Raising a lower bound a few Pauli strings at a time: one C=S bond of thiirene with its C1–C2 bond stretched to 2.10 Å

Thiirene (C₂H₂S, SMILES C1=CS1, with its heavy atoms numbered from the left), with its C1–C2 bond stretched from 1.28 to 2.10 Å. Bond lengths in Å: C2–S 1.61. We keep 4 electrons in 4 localized RHF/cc-pVDZ orbitals, and freeze the other 26. Filled in the mean field: 1 = σ(C2–S), 2 = π(C2–S). Empty: 3 = π*(C2–S), 4 = σ*(C2–S).

Let a_p and b_p remove an up and a down electron from orbital p, and E_pq = a_p†a_q + b_p†b_q. Then H = Σ h_pq E_pq + ½ Σ (pq|rs) (E_pq E_rs − δ_qr E_ps) is defined by these rounded integrals, with h_pq = h_qp and (pq|rs) = (qp|rs) = (rs|pq). Any others are set to zero. That can drop small repulsion integrals, apart from their mean field, which we add to h. With that and the rounding, this H is only a model of the active space. Energies are in millihartree.
h11 = −2430, h22 = −1729, h33 = −1454, h44 = −1354, h14 = −12, h23 = −24, h34 = 5
(11|11) = 683, (11|22) = 449, (11|33) = 465, (11|44) = 560, (22|22) = 427, (22|33) = 375, (22|44) = 412, (33|33) = 507, (33|44) = 450, (44|44) = 520
(12|12) = 48, (13|13) = 23, (14|14) = 120, (23|23) = 90, (24|24) = 23, (34|34) = 30
(11|14) = 47, (11|23) = 36, (22|14) = −24, (22|23) = −34, (33|12) = −3, (33|14) = 85, (33|23) = 84, (44|14) = 47, (44|23) = 28
(12|13) = 15, (12|24) = −13, (12|34) = 30, (13|24) = 14, (13|34) = 19, (14|23) = 78

Number the spin orbitals so that c_p = a_p and c_(p+4) = b_p. The Jordan–Wigner transformation gives each a qubit, with c_j = Z_1⋯Z_(j−1)(X_j + iY_j)/2, so that its occupation is (1 − Z_j)/2. Then H is the average of this sum and its image under the exchange of up and down, j ↔ j + 4:
−3888.75 + 710 Z1 + 360 Z2 − 18 Z3 − 241.5 Z4 − 3 Y1Y2 − 3 X1X2 + 57.5 Y2Y3 + 57.5 X2X3 + 5 Y3Y4 + 5 X3X4 + 200.5 Z1Z2 + 221 Z1Z3 + 220 Z1Z4 + 170.75 Z1Z5 + 224.5 Z1Z6 + 232.5 Z1Z7 + 280 Z1Z8 + 142.5 Z2Z3 + 194.5 Z2Z4 + 106.75 Z2Z6 + 187.5 Z2Z7 + 206 Z2Z8 + 210 Z3Z4 + 126.75 Z3Z7 + 225 Z3Z8 + 130 Z4Z8 − 10.5 Z1Y2Y3 − 10.5 Z1X2X3 − 18 Z1Y6Y7 − 18 Z1X6X7 + 5.5 Y1Z3Y4 + 1.5 Y1Y2Z3 + 1.5 Y1Y2Z7 − 33 Y1Z2Y4 + 5.5 X1Z3X4 + 1.5 X1X2Z3 + 1.5 X1X2Z7 − 33 X1Z2X4 + 17 Y2Y3Z6 + 17 X2X3Z6 − 14 Y2Y3Z4 − 42 Y2Y3Z7 − 14 Y2Y3Z8 − 14 X2X3Z4 − 42 X2X3Z7 − 14 X2X3Z8 + 93 Y1Z2Z3Y4 + 93 X1Z2Z3X4 − 32 Y1X2X3Y4 − 24 Y1Y2Y3Y4 + 8 Y1Y2X3X4 + 12 Y1Y2Y5Y6 + 24 Y1Y2X5X6 + 15 Y1Y2Y7Y8 + 15 Y1Y2X7X8 + 8 X1X2Y3Y4 − 24 X1X2X3X4 + 12 X1X2X5X6 + 15 X1X2Y7Y8 + 15 X1X2X7X8 − 32 X1Y2Y3X4 + 22.5 Y2Y3Y6Y7 + 45 Y2Y3X6X7 + 22.5 X2X3X6X7 + 7.5 Y3Y4Y7Y8 + 15 Y3Y4X7X8 + 7.5 X3X4X7X8 − 23.5 Y1Z2Z3Y4Z5 − 23.5 X1Z2Z3X4Z5 + 7.5 Y1Z2Y3Y5Y6 + 7.5 X1Z2X3Y5Y6 − 6.5 Y1Y2Y6Z7Y8 − 6.5 Y1Y2X6Z7X8 + 7.5 Y1Z2Y3X5X6 + 9.5 Y1Z2Y3Y7Y8 + 9.5 Y1Z2Y3X7X8 + 12 Y1Z2Z3Y4Z6 − 42.5 Y1Z2Z3Y4Z7 − 23.5 Y1Z2Z3Y4Z8 + 7.5 X1Z2X3X5X6 − 6.5 X1X2Y6Z7Y8 − 6.5 X1X2X6Z7X8 + 9.5 X1Z2X3Y7Y8 + 9.5 X1Z2X3X7X8 + 12 X1Z2Z3X4Z6 − 42.5 X1Z2Z3X4Z7 − 23.5 X1Z2Z3X4Z8 + 5.75 Y1Z2Y3Y5Z6Y7 + 11.5 Y1Z2Y3X5Z6X7 + 7 Y1Z2Y3Y6Z7Y8 + 7 Y1Z2Y3X6Z7X8 + 39 Y1Z2Z3Y4Y6Y7 + 39 Y1Z2Z3Y4X6X7 + 5.75 X1Z2X3X5Z6X7 + 7 X1Z2X3Y6Z7Y8 + 7 X1Z2X3X6Z7X8 + 39 X1Z2Z3X4Y6Y7 + 39 X1Z2Z3X4X6X7 + 5.75 Y2Z3Y4Y6Z7Y8 + 11.5 Y2Z3Y4X6Z7X8 + 5.75 X2Z3X4X6Z7X8 + 30 Y1Z2Z3Y4Y5Z6Z7Y8 + 60 Y1Z2Z3Y4X5Z6Z7X8 + 30 X1Z2Z3X4X5Z6Z7X8

E₀ is the lowest energy of this finite-basis H for N↑ = 2 up and N↓ = 2 down electrons. ⟨H⟩ is linear in the moments, the expectation values of Pauli strings. As H is real, we can take the state to be real. Then strings with an odd number of Y's have moment zero, and so do those that change N↑ by an odd number. We also average the state over the exchange, so that images have the same moment. Minimizing ⟨H⟩ over all values of the moments that meet a chosen set of necessary conditions is a semidefinite program, and gives a lower bound (the moment or sum-of-squares hierarchy, or bootstrap).

The conditions that we impose are:
- Box bounds: every moment is within ±1.
- The square O†O has ⟨O†O⟩ ≥ 0 for every real combination O of the operators in a chosen basis, so that their moment matrix ⟨A†B⟩ is positive semidefinite. The basis can hold 1 and any string that is quadratic in the fermions: a single Z, or X or Y on each of two qubits with Z's between them, times i if it has one Y. The matrix has two blocks: mixed, for those that change N↑ by one, and same-spin, for the others. A moment enters the program when it first appears in H or in a condition, so a larger basis can bring new unknowns. So we test a candidate on the known part of its matrix, leaving out the operators whose products with it are new moments.
- Sum rules: ⟨(2N↑ − 4)P⟩ = ⟨(2N↓ − 4)P⟩ = 0 for every operator P that the basis can hold, where 2N↑ = 4 − Z1 − Z2 − Z3 − Z4 and 2N↓ = 4 − Z5 − Z6 − Z7 − Z8.

This H is small enough to diagonalize, so we do that first. To make a trial state, we take the main kets of the exact lowest state, and optimize and round their amplitudes. This trial state, which we don't normalize, gives an upper bound. Its kets give the qubits in order, with Z = 1 on 0 and Z = −1 on 1.
ψ = 500|11001100⟩ − 64|10101010⟩ + 30|10101100⟩ + 30|11001010⟩ + 28|01011010⟩ + 28|10100101⟩ − 28|01010101⟩ + 19|00111100⟩ + 19|11000011⟩ + 9|10010110⟩ + 9|01101001⟩ − 9|10011001⟩ − 7|00111010⟩ − 7|10100011⟩ − 6|01100110⟩ + 6|00110011⟩ + 4|01011100⟩ + 4|11000101⟩
Its energy is U ≈ −5541.320, and its correlation energy, counted from its first ket, is 33. By the gap we mean U minus the lower bound, and by a gain or loss a rise or fall of the lower bound. We also use E₀ to judge our progress and decide when to stop.

We start with these operators in the basis:
Block same-spin: 1
The bound is then −7237.

At each step we look for single operators or small groups that would rule out the current minimizer, and shortlist them, mainly by cheap estimates that use ψ. We try each candidate by solving again, and keep the one that raises the bound most per operator. Those that we show or work through are picked afterwards: the winner, and a sample that favours large gains and violations. Choices are made before rounding, and ties or very near ties are broken arbitrarily. Gains, losses and computed bounds follow from the rounded gaps, so a very small gain or loss shows as zero. Moments, matrix entries, weights and other diagnostics are each rounded from unrounded values, so they can disagree in the last digits, or show as zero when small. Numbers are computed in floating point unless they are called proved. Proved bounds are rounded outwards, and the windows between them come from the printed numbers, as do percentages. By the minimizer we mean the optimal moments, taken near their analytic centre if they aren't unique.

Step 1. The gap is 1696. We try 14 candidates, and show 6.
The off-diagonal moments that lower the minimizer's energy most, relative to ψ, are ⟨Y1Z2Z3Y4⟩ = −1 (−0.03 in ψ; coefficient 93 in ⟨H⟩, counting every term with this moment), ⟨X1Z2Z3X4⟩ = −1 (−0.03 in ψ; coefficient 93 in ⟨H⟩) and ⟨Y2Y3⟩ = −1 (0.10 in ψ; coefficient 57.5 in ⟨H⟩).
Gains from some candidates: Y1Z2Z3Y4, Y2Y3 and X5Z6Z7X8 → 229; Y1Z2Z3Y4, X5Z6Z7X8 and X6X7 → 229; X1Z2Z3X4, X2X3 and Y5Z6Z7Y8 → 229; X1Z2Z3X4, X2X3 and Z7 → 158; X1Z2Z3X4, Y5Z6Z7Y8 and Y6Y7 → 229; iY1Z2Z3Z4Z5X6, Y1Z2Z3Z4Z5Z6Y7 and X4Z5X6 → 78.
A larger group can help where its members can't. So when progress is slow, we may also add many of a block's operators at once, and repeatedly drop those that the certificate needs least. Of the groups along the way that are small enough for one step (never over 14) and keep over 15% of the gain that the pruning starts with, we take the one that gains most per operator. Blocks that lack fewer than four operators are left out. A dash means that the operators added gain too little to be worth pruning, or that pruning left no such group. In blocks same-spin and mixed the pruning starts from only 40 of the missing operators.
block | missing operators | gain from all | group left by pruning | its gain | per operator
same-spin | 56 | 1684 | Y1Z2Z3Y4, Z3, Z4, X6X7 | 446 | 112
mixed | 64 | 1362 | iX2Z3Z4Y5, X2Z3Z4Z5Z6Z7X8, iX2Z3Z4Z5Z6Z7Y8 | 158 | 53
We keep Y1Z2Z3Y4, Z3, Z4 and X6X7.

The dual solution is a certificate: it writes ⟨H⟩ as the bound plus nonnegative terms, such as weighted squares. A term's slack is its value in ψ, so the slacks add up to the gap and show where the bound, or ψ, falls short. In a tight certificate, an operator's square can therefore have a large weight only if the operator nearly annihilates ψ. A certificate's split into squares isn't unique, so squares that we quote in different places can come from different splits. In tables, O combines the new operators, and perhaps some already in the basis, so that its square has a negative average at the minimizer.

Step 2. The gap is 1250. We try 30 candidates, and show 10.
Terms with most slack, taking at most one from each block: 60(1 + ⟨Y1Z2Z3Y4X5Z6Z7X8⟩) has 54; the square of Z4 + 0.8 Z3 − 0.6 Y1Z2Z3Y4 − 2.12 + … with weight 69 has 52; 26(1 + ⟨Z3Z7⟩) has 51.
Off the diagonal, the energy is lowered most by ⟨Y1Z2Z3Y4X5Z6Z7X8⟩ = −1 (−0.10 in ψ; coefficient 60 in ⟨H⟩), ⟨Y1Z2Z3Y4Z7⟩ = 1 (−0.01 in ψ; coefficient −42.5 in ⟨H⟩) and ⟨X1Z2Z3X4Z7⟩ = 1 (−0.01 in ψ; coefficient −42.5 in ⟨H⟩).
The minimizer has ⟨Y1Z2Z3Y4X6X7⟩ = −0.80 (−0.10 in ψ; coefficient 39 in ⟨H⟩) and ⟨Z3⟩ = 1.00. For O = X6X7 + 0.8 iX6Y7 + 0.6 Y1Z2Z3Y4,
⟨O†O⟩ = 2 − 1.6⟨Z3⟩ + 1.2⟨Y1Z2Z3Y4X6X7⟩ = 2.00 − 1.60 − 0.96 = −0.56, against 0.36 in ψ.
Adding iX6Y7 gains 33.
Other candidates:
add | O | ⟨O†O⟩ | in ψ | gain
Y1Y2 | Y1Y2 + Z3 − 1 | −3.0 | 1.1 | 8
Y1Y2, X1X2 | Y1Y2 + X1X2 + Z3 − 1 | −7.9 | 0.22 | 9
Z2 | Z4 + 0.9 Z2 + 0.5 X6X7 | −0.36 | 0.34 | 13
Y2Y3, X5Z6Z7X8, Z7 | Y1Z2Z3Y4 + Y2Y3 + X5Z6Z7X8 − Z7 | −8.0 | 3.3 | 383
Z5 | Z3 − Z5 − 1 | −3.0 | 1.0 | 104
X5Z6Z7X8 | X5Z6Z7X8 + 0.9 Y1Z2Z3Y4 + 0.9 X6X7 | −2.3 | 2.2 | 81
X5Z6Z7X8, Z7 | Z3 + Z7 − 0.8 X5Z6Z7X8 − 0.8 | −5.3 | 2.2 | 266
Z7 | Z3 + Z7 − 1 | −3.0 | 1.1 | 153
iY3Z4Z5Z6X7, Y3Z4Z5Z6Y7, X3Z4Z5Z6X7 | iY3Z4Z5Z6X7 − Y3Z4Z5Z6Y7 + X3Z4Z5Z6X7 | −3.0 | 1.1 | 63
We keep Z7. The new certificate has Z7 in the square of Z3 + 0.83 Z4 + 0.7 Z7 − 0.29 Y1Z2Z3Y4 − 2.46 + …, with weight 47, and its cross terms with Z7 supply −19 of the coefficient −42.5 of ⟨Y1Z2Z3Y4Z7⟩ in ⟨H⟩.

Step 3. The gap is 1097. We try 30 candidates, and show 11.
(a) The minimizer has ⟨Z2Z8⟩ = 1 (−0.95 in ψ), ⟨Z2⟩ = −0.91 and ⟨Z4⟩ = 0.98. For O = iY4Z5X6 + X4Z5X6 − iX4Z5Y6,
⟨O†O⟩ = 3 − 2⟨Z4⟩ − 2⟨Z2Z8⟩ + 2⟨Z2⟩ = 3.00 − 1.96 − 2.00 − 1.82 = −2.78, against 1.0 in ψ.
Adding iY4Z5X6, X4Z5X6 and iX4Z5Y6 would constrain ⟨Z2Z8⟩, whose box-bound term has slack 9. They gain 20.
(b) The minimizer has ⟨X1Z3X4⟩ = −1 (0.01 in ψ; coefficient 5.5 in ⟨H⟩), ⟨Y1Z2Z3Y4Z6⟩ = −1 (0.01 in ψ; coefficient 12 in ⟨H⟩), ⟨Y1X2X3Y4⟩ = 1 (0.05 in ψ; coefficient −32 in ⟨H⟩), ⟨Y2Y3Z6⟩ = −1, ⟨X1Z2Z3X4Y6Y7⟩ = −1 and ⟨Y1Z2Z3Y4X5Z6Z7X8⟩ = −1. For O = Y1Z2Z3Y4 + Y2Y3 + X5Z6Z7X8 + Z6,
⟨O†O⟩ = 4 − 2⟨Y1X2X3Y4⟩ + 2⟨Y1Z2Z3Y4X5Z6Z7X8⟩ + 2⟨Y1Z2Z3Y4Z6⟩ + 2⟨X1Z2Z3X4Y6Y7⟩ + 2⟨Y2Y3Z6⟩ + 2⟨X1Z3X4⟩ = 4.00 (diagonal) − 12.00 (cross terms) = −8.00, against 3.3 in ψ.
Adding Y2Y3, X5Z6Z7X8 and Z6 would constrain ⟨Y1Z2Z3Y4X5Z6Z7X8⟩, ⟨Y1Z2Z3Y4Z6⟩, ⟨X1Z2Z3X4Y6Y7⟩, ⟨Y2Y3X6X7⟩ and 9 more, whose box-bound terms have slack 54 + 36 + 35 + 35 + 181 = 341. They gain 311, and separately they gain 82, 113 and 62.
Gains from other candidates: Y1Y2 and X1X2 → 12; X1Z2Z3X4, Y2Y3 and X5Z6Z7X8 → 278; iX1Z2Z3Y4 → 28; Y2Y3 and X5Z6Z7X8 → 230; X2X3 and X5Z6Z7X8 → 186; X5X6 → 6; Z6 → 62; Y7Y8 → 6; Z8 → 72.
We keep Y2Y3 and X5Z6Z7X8. The new certificate has Y2Y3 in the square of Y2Y3 + 0.87 X6X7 + 0.62 Y1Z2Z3Y4 + 1.32 + …, with weight 26, and its cross terms with Y2Y3 supply all of the coefficient −32 of ⟨Y1X2X3Y4⟩ in ⟨H⟩.

Step 4. The gap is 867. We try 30 candidates, and show 9.
Terms with most slack: the square of X5Z6Z7X8 + 0.97 Y1Z2Z3Y4 − 0.81 Z3 + 1.74 + … with weight 29 has 70; 21(1 + ⟨Z4Z8⟩) has 41.
(a) The minimizer has ⟨Z4Z8⟩ = −1 (0.98 in ψ) and ⟨Z4⟩ = 1.00. For O = iY4Z5Z6Z7X8 − Y4Z5Z6Z7Y8 + iX4Z5Z6Z7Y8,
⟨O†O⟩ = 3 − 4⟨Z4⟩ + 2⟨Z4Z8⟩ = 3.00 − 4.00 − 2.00 = −3.00, against 1.0 in ψ.
Adding iY4Z5Z6Z7X8, Y4Z5Z6Z7Y8 and iX4Z5Z6Z7Y8 would constrain ⟨Z4Z8⟩, whose box-bound term has slack 41. They gain 62.
(b) The minimizer has ⟨Z2Z8⟩ = 1 (−0.95 in ψ), ⟨Z2Z7⟩ = −1 and ⟨Z3Z4⟩ = 0.99. For O = Z3 − Z4 + Z6,
⟨O†O⟩ = 3 − 2⟨Z3Z4⟩ + 2⟨Z2Z7⟩ − 2⟨Z2Z8⟩ = 3.00 − 1.98 − 2.00 − 2.00 = −2.98, against 1.1 in ψ.
Adding Z6 would constrain ⟨Y1Z2Z3Y4Z6⟩, ⟨Y2Y3Z6⟩ and ⟨Z2Z8⟩, whose box-bound terms have slack 36 + 27 + 9 = 72. It gains 81.
Gains from other candidates: X1Z2Z3X4 → 48; Z2 → 66; Z2, X2X3 and Y6Y7 → 191; iX2Y3 → 22; Y5Z6Z7Y8 → 48; iY6X7 → 27; Z8 → 65.
We keep Z6. To see why Z6 and the constant go together, note that Z6|11001100⟩ = −|11001100⟩. So this ket of ψ is annihilated by Z6 + 1. Its square averages to 0.10 in ψ, against 1.0 for Z6 alone. The new certificate has Z6 in the square of Z6 + 0.68 Y1Z2Z3Y4 + 0.67 Y2Y3 + 2.03 + …, with weight 26.

Step 5. The gap is 786. We try 30 candidates, and show 9.
(a) The minimizer has ⟨Y1Z2Z3Y4X5Z6Z7X8⟩ = −0.99 (−0.10 in ψ; coefficient 60 in ⟨H⟩) and ⟨Z1⟩ = −1. For O = Y1Z2Z3Y4 + 0.7 iX1Z2Z3Y4 + 0.7 X5Z6Z7X8,
⟨O†O⟩ = 1.98 + 1.4⟨Z1⟩ + 1.4⟨Y1Z2Z3Y4X5Z6Z7X8⟩ = 1.98 − 1.40 − 1.39 = −0.81, against 0.46 in ψ.
Adding iX1Z2Z3Y4 would constrain ⟨Z1⟩, whose box-bound term has slack 8. It gains 59.
(b) The minimizer has ⟨X1X2X3X4⟩ = 1 (0.05 in ψ; coefficient −24 in ⟨H⟩), ⟨X1Z2Z3X4Y6Y7⟩ = −0.99 (−0.10 in ψ; coefficient 39 in ⟨H⟩) and ⟨X1Z2Z3X4X5Z6Z7X8⟩ = −1 (−0.10 in ψ; coefficient 30 in ⟨H⟩). For O = X1Z2Z3X4 + Y2Y3 + X5Z6Z7X8,
⟨O†O⟩ = 3 − 2⟨X1X2X3X4⟩ + 2⟨X1Z2Z3X4X5Z6Z7X8⟩ + 2⟨X1Z2Z3X4Y6Y7⟩ = 3.00 − 2.00 − 2.00 − 1.98 = −2.98, against 2.5 in ψ.
Adding X1Z2Z3X4 would constrain ⟨X1Z2Z3X4X6X7⟩, ⟨X1Z2Z3X4X5Z6Z7X8⟩, ⟨X1Z2Z3X4Z6⟩ and ⟨X1X2X3X4⟩, whose box-bound terms have slack 35 + 27 + 27 + 23 = 112. It gains 80.
Gains from other candidates: X1X2 → 9; X2X3 → 73; iX3Y4 → 10; Z5 → 50; Y5Z6Z7Y8 → 49; Z8 → 50; iY4X5, X4X5 and iX4Y5 → 41.
We keep X1Z2Z3X4. The new certificate has X1Z2Z3X4 in the square of X6X7 + 0.94 X1Z2Z3X4 + 0.91 Z6 + 0.62 Y2Y3 + …, with weight 21, and its cross terms with X1Z2Z3X4 supply all of the coefficient −24 of ⟨X1X2X3X4⟩ in ⟨H⟩.

Step 6. The gap is 706. We try 30 candidates, and show 10.
(a) The minimizer has ⟨Y1Z2Z3Y4X5Z6Z7X8⟩ = −0.99 (−0.10 in ψ; coefficient 60 in ⟨H⟩) and ⟨Z1⟩ = −1. For O = Y1Z2Z3Y4 + 0.7 iX1Z2Z3Y4 + 0.7 X5Z6Z7X8,
⟨O†O⟩ = 1.98 + 1.4⟨Z1⟩ + 1.4⟨Y1Z2Z3Y4X5Z6Z7X8⟩ = 1.98 − 1.40 − 1.39 = −0.81, against 0.46 in ψ.
Adding iX1Z2Z3Y4 would constrain ⟨Z1⟩, whose box-bound term has slack 8. It gains 108.
(b) The minimizer has ⟨Z1Z8⟩ = 0.98 (−0.98 in ψ) and ⟨Z4⟩ = 1.00. For O = Z4 − Z5 − 1,
⟨O†O⟩ = 3 − 2⟨Z1Z8⟩ − 2⟨Z4⟩ + 2⟨Z1⟩ = 3.00 − 1.96 − 2.00 − 2.00 = −2.96, against 1.0 in ψ.
Adding Z5 would constrain ⟨Z1⟩ and ⟨Z1X2X3⟩, whose box-bound terms have slack 8 + 2 = 10. It gains 49.
Gains from other candidates: iY1Z2Z3X4 → 108; iX1Z2Y3 → 14; X2X3 → 68; iY3X4 → 10; iY5Z6Z7X8 → 67; Y5Z6Z7Y8 → 48; Z8 → 49; Y1Z2Z3Z4Y5, X1Z2Z3Z4X5 and iX1Z2Z3Z4Y5 → 42.
We keep iX1Z2Z3Y4. Note that iX1Z2Z3Y4|11001100⟩ = −Y1Z2Z3Y4|11001100⟩. So this ket of ψ is annihilated by iX1Z2Z3Y4 + Y1Z2Z3Y4. Its square averages to 0.033 in ψ, against 1.0 for iX1Z2Z3Y4 alone. The new certificate has iX1Z2Z3Y4 in the square of iX1Z2Z3Y4 + 0.52 Y1Z2Z3Y4 + 0.49 X1Z2Z3X4 + 0.14 + …, with weight 441.

Step 7. The gap is 598. We try 30 candidates, and show 8.
Terms with most slack: the square of Y2Y3 + 0.74 X6X7 − 0.58 Z3 + 1.57 + … with weight 24 has 46; 21(1 + ⟨Z1Z5⟩) has 41; 39(1 + ⟨Y1Z2Z3Y4Y6Y7⟩) has 35.
Off the diagonal, the energy is lowered most by ⟨Y1Z2Z3Y4Y6Y7⟩ = −1 (−0.10 in ψ; coefficient 39 in ⟨H⟩), ⟨Y1Z2Z3Y4Y5Z6Z7Y8⟩ = −1 (−0.10 in ψ; coefficient 30 in ⟨H⟩) and ⟨Y1Y2X5X6⟩ = −1 (0.01 in ψ; coefficient 24 in ⟨H⟩).
add | O | ⟨O†O⟩ | in ψ | gain
Y1Y2, X5X6 | Y1Y2 + Z3 + X5X6 − 1 | −8.0 | 2.1 | 12
Z5 | Z4 − Z5 − 1 | −2.9 | 1.0 | 48
Y5Y6 | Z3 + Y5Y6 − 1 | −3.0 | 1.1 | 9
Y5Z6Z7Y8 | Y5Z6Z7Y8 + 0.9 Y2Y3 + 0.9 X6X7 | −2.2 | 2.0 | 59
iY6X7 | X6X7 − 0.8 iY6X7 + 0.6 Y2Y3 | −0.50 | 0.20 | 21
iY7X8 | Z7 + 0.7 Z6 + 0.7 iY7X8 | −0.82 | 0.58 | 9
Z8 | Z4 + Z8 − 1 | −2.9 | 1.0 | 48
Y1Z2Z3Z4Y5, X1Z2Z3Z4X5, iX1Z2Z3Z4Y5 | Y1Z2Z3Z4Y5 − X1Z2Z3Z4X5 + iX1Z2Z3Z4Y5 | −3.0 | 1.0 | 41
We keep Y5Z6Z7Y8. Note that Y5Z6Z7Y8|11001100⟩ = X5Z6Z7X8|11001100⟩. So this ket of ψ is annihilated by Y5Z6Z7Y8 − X5Z6Z7X8. Its square averages to 0.004 in ψ, against 1.0 for Y5Z6Z7Y8 alone. The new certificate has Y5Z6Z7Y8 in the square of Y5Z6Z7Y8 − 0.67 X5Z6Z7X8 − 0.47 Z7 + 0.22 Y1Z2Z3Y4 + …, with weight 67, and its cross terms with Y5Z6Z7Y8 supply all of the coefficient 30 of ⟨Y1Z2Z3Y4Y5Z6Z7Y8⟩ in ⟨H⟩.

Step 8. The gap is 539. We try 30 candidates, and show 7.
add | O | ⟨O†O⟩ | in ψ | gain
iY2X3 | iX1Z2Z3Y4 + iY2X3 + 0.6 X1Z2Z3X4 − 0.6 Y2Y3 | −1.7 | 0.25 | 45
iY2Z3X4 | iX1Z2Z3Y4 + iY2Z3X4 + 0.6 Y1Z2Z3Y4 − 0.6 Y2Y3 | −1.7 | 1.6 | 17
X2X3 | X2X3 − 0.6 Z4 + 0.6 X6X7 − 0.5 Y2Y3 | −1.4 | 0.70 | 56
Z5 | Z4 − Z5 − 1 | −3.0 | 1.0 | 49
iX5Z6Z7Y8 | X5Z6Z7X8 + 0.7 iX5Z6Z7Y8 + 0.6 Y2Y3 + 0.4 X6X7 | −0.79 | 0.36 | 40
Z8 | Z4 + Z8 − 1 | −3.0 | 1.0 | 49
Y1Z2Z3Z4Y5, X1Z2Z3Z4X5, iX1Z2Z3Z4Y5 | Y1Z2Z3Z4Y5 − X1Z2Z3Z4X5 + iX1Z2Z3Z4Y5 | −3.0 | 1.0 | 41
We keep X2X3. Note that X2X3|11001100⟩ = Y2Y3|11001100⟩. So this ket of ψ is annihilated by X2X3 − Y2Y3. Its square averages to 0.004 in ψ, against 1.0 for X2X3 alone. The new certificate has X2X3 in the square of Y2Y3 − 0.99 X2X3 + 0.47 Z3 − 0.65 + …, with weight 106.

Step 9. The gap is 483. We try 30 candidates.
As a check, we then solve for each operator not yet in block same-spin, with these gains: Z1 → 3; iY1X2 → 0; Y1Y2 → 9; iY1Z2X3 → 14; Y1Z2Y3 → 2; iY1Z2Z3X4 → 4; X1X2 → 9; iX1Y2 → 0; X1Z2X3 → 10; iX1Z2Y3 → 16; Z2 → 3; iY2X3 → 70; iY2Z3X4 → 16; Y2Z3Y4 → 7; iX2Y3 → 62; X2Z3X4 → 2; iX2Z3Y4 → 16; iY3X4 → 10; Y3Y4 → 9; X3X4 → 9; iX3Y4 → 10; Z5 → 45; iY5X6 → 6; Y5Y6 → 9; iY5Z6X7 → 14; Y5Z6Y7 → 0; iY5Z6Z7X8 → 9; X5X6 → 8; iX5Y6 → 6; X5Z6X7 → 0; iX5Z6Y7 → 8; iX5Z6Z7Y8 → 9; iY6X7 → 47; Y6Y7 → 16; iY6Z7X8 → 5; Y6Z7Y8 → 2; iX6Y7 → 49; X6Z7X8 → 2; iX6Z7Y8 → 14; iY7X8 → 10; Y7Y8 → 9; X7X8 → 7; iX7Y8 → 10; Z8 → 45.
The best of these is also the best of our candidates. We keep iY2X3. Note that iY2X3|11001100⟩ = Y2Y3|11001100⟩. So this ket of ψ is annihilated by iY2X3 − Y2Y3. Its square averages to 0.10 in ψ, against 1.0 for iY2X3 alone. The new certificate has iY2X3 in the square of iY2X3 − 0.92 Y2Y3 + 0.42 Z3 − 0.73 + …, with weight 77.

Step 10. The gap is 413. We try 30 candidates, and show 8.
Terms with most slack: 21(1 + ⟨Z1Z5⟩) has 41; 24(1 + ⟨Y1Y2X5X6⟩) has 24.
Off the diagonal, the energy is lowered most by ⟨Y1Y2X5X6⟩ = −1 (0.01 in ψ; coefficient 24 in ⟨H⟩), ⟨Z1Y6Y7⟩ = 1 (−0.10 in ψ; coefficient −18 in ⟨H⟩) and ⟨Y2Y3Y6Y7⟩ = −1 (−0.23 in ψ; coefficient 22.5 in ⟨H⟩).
add | O | ⟨O†O⟩ | in ψ | gain
Y1Y2 | Y1Y2 + Z3 − Z4 | −2.9 | 1.1 | 7
iY2Z3X4 | X1Z2Z3X4 − iY2Z3X4 − 0.6 Y1Z2Z3Y4 + 0.6 Y2Y3 | −1.7 | 1.5 | 15
iY2Z3X4, iX2Z3Y4 | Y1Z2Z3Y4 + iX1Z2Z3Y4 + iY2Z3X4 + iX2Z3Y4 | −3.9 | 0.15 | 17
iY3X4 | Z3 + iY3X4 − Z4 | −2.9 | 1.1 | 9
Z5 | Z4 − Z5 − 1.1 | −2.5 | 0.84 | 41
Z8 | Z4 + Z8 − 1.1 | −2.5 | 0.84 | 41
iY1Z2Z3Z4X5, Y1Z2Z3Z4Y5, X1Z2Z3Z4X5 | iY1Z2Z3Z4X5 + Y1Z2Z3Z4Y5 − X1Z2Z3Z4X5 | −2.9 | 1.0 | 43
iY1Z2Z3Z4X5, Y1Z2Z3Z4Y5, iX1Z2Z3Z4Y5 | iY1Z2Z3Z4X5 + Y1Z2Z3Z4Y5 + iX1Z2Z3Z4Y5 | −2.9 | 1.0 | 43
We keep Z5.

Step 11. The gap is 372. We try 32 candidates, and show 6.
Gains from some candidates: Y1Y2 → 7; iY2Z3X4 → 16; iY2Z3X4 and iX2Z3Y4 → 17; iX5Z6Z7Y8 → 5; Y6Y7 → 17; Y1Z2Z3Z4Y5, iX1Z2Z3Z4Y5 and X2Z3Z4Z5X6 → 17.
We again add many operators at once and prune them. In blocks same-spin and mixed the pruning starts from only 40 of the missing operators.
block | missing operators | gain from all | group left by pruning | its gain | per operator
same-spin | 42 | 360 | Y1Y2, Y1Z2Y3, X1X2, X3X4, X5X6, Y7Y8, X7X8 | 146 | 21
mixed | 64 | 356 | iY1Z2Z3Z4X5, X1Z2Z3Z4X5, iX1Z2Z3Z4Y5, X1Z2Z3Z4Z5Z6X7, X1Z2Z3Z4Z5Z6Z7X8, iX1Z2Z3Z4Z5Z6Z7Y8, Y2Z3Z4Z5Y6, iY2Z3Z4Z5Z6X7, Y2Z3Z4Z5Z6Y7, iX2Z3Z4Z5Y6, X2Z3Z4Z5Z6X7, iX2Z3Z4Z5Z6Y7, iY3Z4Z5Z6X7, Y3Z4Z5Z6Y7 | 154 | 11
We keep Y1Y2, Y1Z2Y3, X1X2, X3X4, X5X6, Y7Y8 and X7X8.

Steps 12 to 23, showing only what we keep:
step | gap | add | O | ⟨O†O⟩ | in ψ | gain
12 | 226.4 | Y5Y6 | Y5Y6 + 0.9 Y1Y2 + 0.9 X1X2 | −2.0 | 1.1 | 29.0
13 | 197.4 | Y3Y4, X5Z6X7 | Y3Y4 + X3X4 + 0.8 X5Z6X7 + 0.8 Y7Y8 | −4.3 | 1.4 | 54.2
14 | 143.2 | Y6Y7 | Y2Y3 + Y6Y7 − 0.6 X2X3 − 0.6 X6X7 | −1.1 | 0.25 | 21.3
15 | 121.9 | Y2Z3Y4, X6Z7X8 | X6Z7X8 − 0.8 Y1Y2 − 0.8 X1X2 + 0.5 Y2Z3Y4 | −2.6 | 1.3 | 34.5
16 | 87.4 | X2Z3X4, iX2Z3Y4, Y5Z6Y7 | X2Z3X4 + 0.9 Y1Z2Y3 + 0.9 Y5Z6Y7 + 0.9 X6Z7X8 + 0.4 iX2Z3Y4 | −4.7 | 2.9 | 31.6
17 | 55.8 | Z1 | Z1 − Z6 + 0.7 Z3 + 0.6 Z5 | −0.81 | 0.24 | 12.3
18 | 43.5 | iY5Z6X7 | X5Z6X7 + 0.7 Y1Z2Y3 − 0.7 iY5Z6X7 | −0.67 | 0.57 | 10.9
19 | 32.6 | Y6Z7Y8 | Y2Z3Y4 + 0.8 Y6Z7Y8 + 0.7 iX2Z3Y4 | −0.70 | 0.74 | 7.6
20 | 24.99 | X1Z2X3 | X5Z6X7 + 0.7 X1Z2X3 − 0.7 iY5Z6X7 | −0.79 | 0.57 | 6.10
21 | 18.89 | iY2Z3X4 | Y2Z3Y4 − 0.9 iY2Z3X4 + 0.7 Y6Z7Y8 − 0.4 X6Z7X8 | −0.14 | 0.14 | 2.53
22 | 16.36 | iX1Z2Y3 | Y1Z2Y3 + 0.9 iX1Z2Y3 + 0.7 Y5Z6Y7 − 0.5 X5Z6X7 | −0.12 | 0.11 | 1.05
23 | 15.31 | iX2Y3 | iY2X3 + iX2Y3 + 0.8 iX1Z2Z3Y4 + 0.7 Y1Z2Z3Y4 | −0.11 | 0.030 | 1.55

Step 24. The gap is 13.76. We try 41 candidates, and show 7.
Off the diagonal, the energy is lowered most by ⟨Y2Y3X6X7⟩ = −0.42 (−0.23 in ψ; coefficient 45 in ⟨H⟩), ⟨X3X4X7X8⟩ = −0.95 (0.01 in ψ; coefficient 7.5 in ⟨H⟩) and ⟨Y3Y4Y7Y8⟩ = −0.95 (0.01 in ψ; coefficient 7.5 in ⟨H⟩).
Gains from some candidates: iX1Y2 → 0.07; iY3X4 → 0.04; iX5Y6 → 0.05; iX7Y8 → 0.03; iY3Z4Z5Z6X7, X3Z4Z5Z6X7 and iX4Z5Z6Z7Y8 → 0.00; Y3Z4Z5Z6Z7Y8, X4Z5Z6X7 and iX4Z5Z6Y7 → 0.00; X3Z4Z5Z6Z7X8, iX3Z4Z5Z6Z7Y8 and Y4Z5Z6Y7 → 0.00.
We again add many operators at once and prune them. In block mixed the pruning starts from only 40 of the missing operators.
block | missing operators | gain from all | group left by pruning | its gain | per operator
same-spin | 19 | 1.79 | iY1X2, iX1Y2, Z2, Z8 | 1.10 | 0.28
mixed | 64 | 10.95 | iY2Z3Z4Z5X6, Y2Z3Z4Z5Z6Y7, X2Z3Z4Z5X6, X2Z3Z4Z5Z6X7, iX2Z3Z4Z5Z6Y7, iY3Z4Z5X6 | 5.82 | 0.97
We keep iY2Z3Z4Z5X6, Y2Z3Z4Z5Z6Y7, X2Z3Z4Z5X6, X2Z3Z4Z5Z6X7, iX2Z3Z4Z5Z6Y7 and iY3Z4Z5X6.

Steps 25 to 28, showing only what we keep:
step | gap | add | O | ⟨O†O⟩ | in ψ | gain
25 | 7.94 | iX2Z3Z4Z5Y6 | iX2Z3Z4Z5Z6Y7 + 0.5 Y2Z3Z4Z5Z6Y7 + 0.5 X2Z3Z4Z5Z6X7 − 0.3 iX2Z3Z4Z5Y6 + 0.3 iY3Z4Z5X6 + 0.2 X2Z3Z4Z5X6 | −0.0064 | 0.020 | 0.60
26 | 7.34 | iY1Z2Z3X4 | (no short one found with round coefficients and a sizeable violation) | – | – | 0.22
27 | 7.12 | iY5X6, iX5Y6 | Y5Y6 + 0.9 iX5Y6 + 0.7 iY5X6 − 0.7 X5X6 + 0.4 Y1Y2 | −0.069 | 0.19 | 0.51
28 | 6.61 | iY1Z2X3 | (no short one found with round coefficients and a sizeable violation) | – | – | 0.24

At step 26 we also tried adding many operators at once and pruning them, but got no better small group. With 48 operators added, the bound is −5547.69 and the gap is 6.37. We stop here to keep the program small.

Gains from completing one block: same-spin → 0.44; mixed → 4.05.
Putting every allowed operator into the basis would leave a gap of 0.829.

The sum-of-squares certificate for the conditions that we chose, rounded to rational numbers and verified in exact arithmetic, proves E₀ ≥ −5547.70. These are some of its main squares:
weight | operator | slack
93 | Y1Z2Z3Y4 − 0.84 iY1Z2Z3X4 + 0.82 iX1Z2Z3Y4 + 0.75 X1Z2Z3X4 + … | 1.1
75 | iX2Z3Z4Z5Z6Y7 + 0.52 Y2Z3Z4Z5Z6Y7 + 0.47 X2Z3Z4Z5Z6X7 + 0.3 X2Z3Z4Z5X6 + … | 1.2
65 | X2X3 − 0.49 Y2Y3 − 0.47 iY2X3 + 0.39 X1Z2Z3X4 + … | 0.3
32 | Y5Y6 + 0.97 X5X6 + 0.75 Y7Y8 + 0.73 X7X8 + … | 0.5
27 | iY2Z3X4 − 0.94 Y2Z3Y4 − 0.85 iX2Z3Y4 − 0.8 X2Z3X4 + … | 0.7
23 | X5Z6X7 − 0.74 iY5Z6X7 − 0.53 Y6Z7Y8 + 0.47 X6Z7X8 + … | 0.3

With the trial state, we have proved −5547.70 ≤ E₀ ≤ −5541.32, a window of 6.38, or 19% of ψ's correlation energy. Our earlier diagonalization gave E₀ ≈ −5541.33, so the lower bound is off by 6.37 and the upper by 0.01.